Relaxation rate of a birth–death process with saturable gain

A count n = 0, 1, 2, … rises by one at rate b(n) = 6(n + 1)/(n + 2) (saturable gain) and falls by one at rate d(n) = 0.25n + 0.02n(n − 1)(n − 2) (decay + three-body loss). Bound the generator's gap Δ, with no cut-off on n.

Bounds are rounded outwards (lower ones down, upper ones up), and the constant B in Hardy's inequality is rounded up. Percentages come from the printed bounds.

For any observable f, the differences f(n+1) − f(n) decay under a tridiagonal matrix whose row n is −d(n), a(n) = b(n) + d(n+1), −b(n+1). Constants drop out, so its lowest level is Δ. A positive trial vector with successive ratios v(n) gives Chen's Barta-type bound Δ ≥ inf κ(n), κ = a(n) − d(n)/v(n−1) − b(n+1)v(n).
With v = 1, κ = (6n⁴ + 24n³ + 31n² + 89n − 450)/[100(n + 2)(n + 3)], and runs −0.75, −0.25, 0.07, 0.41, 0.827, 47/35, …. Its least value is at n = 0, and gives no bound.

From π(n+1)/π(n) = b(n)/d(n+1), the equilibrium π runs 0.000057, 0.00069, 0.0055, 0.028, 0.092, 0.19, 0.25, 0.22, 0.13, 0.059, 0.019, 0.0046, …, with median 6. Hardy's inequality gives Δ ≥ 1/(4B), where B is the largest product of a tail's probability and the resistance Σ1/(πb) between it and the median. From the unrounded π, the largest on each side are 0.127 × 3.20 for n ≤ 4 and 0.217 × 1.62 for n ≥ 8. So Δ ≥ 1/(4 × 0.407) ≥ 0.614.

To force κ ≥ x, take p(n) = b(n+1)v(n) from the pivots p(n) = a(n) − x − b(n)d(n)/p(n−1):
n | b | d | a | p at x = 1.68, rounded down | at 1.69, up
0 | 3 | 0 | 3.25 | 1.57 | 1.56
1 | 4 | 0.25 | 4.5 | 2.183 | 2.169
2 | 4.5 | 0.5 | 5.37 | 2.659 | 2.643
3 | 4.8 | 0.87 | 6.28 | 3.029 | 3.01
4 | 5 | 1.48 | 7.45 | 3.326 | 3.302
5 | 36/7 | 2.45 | 633/70 | 3.574 | 3.537
6 | 5.25 | 3.9 | 11.2 | 3.791 | 3.722
7 | 16/3 | 5.95 | 1054/75 | 4.002 | 3.838
8 | 5.4 | 8.72 | 17.73 | 4.283 | 3.772
9 | 60/11 | 12.33 | 2459/110 | 4.971 | 2.835
10 | 5.5 | 16.9 | 28.05 | 7.671 | −6.426
11 | 72/13 | 22.55 | 2271/65 | – | –
As p(10) ≥ b(11), continue with v = 1. Then κ(11 + j) − 1.68 ≥ (6j⁴ + 288j³ + 5011j² + 36891j + 93494)/[100(j + 13)(j + 14)] ≥ 0, so Δ ≥ 1.68. The pivot −6.426 shows that a finite block has a level at or below 1.69, so Δ ≤ 1.69.

The same two tests, with x optimized:
pivots kept | tail v | Δ ≥ | Δ ≤ | width over the best upper bound | seconds
2 | 1 | none | 2.70 | – | 0.1
4 | 1 | 0.339 | 2.32 | 118% | 0.1
6 | 1 | 1.04 | 2.06 | 61% | 0.1
8 | 1 | 1.56 | 1.81 | 15% | 0.1
10 | 1 | 1.6775 | 1.698 | 1.2% | 0.1
12 | 1 | 1.68402 | 1.68467 | 0.039% | 0.1
14 | 1 | 1.68418 | 1.68420 | 0.0012% | 0.1

So 1.68418 ≤ Δ ≤ 1.68420, a width of 0.0012% of the upper bound. Hardy reaches 36% of that bound. The test function n has ⟨b⟩/Var n ≈ 5.25/2.58, about 1.21 times that bound (uncertified).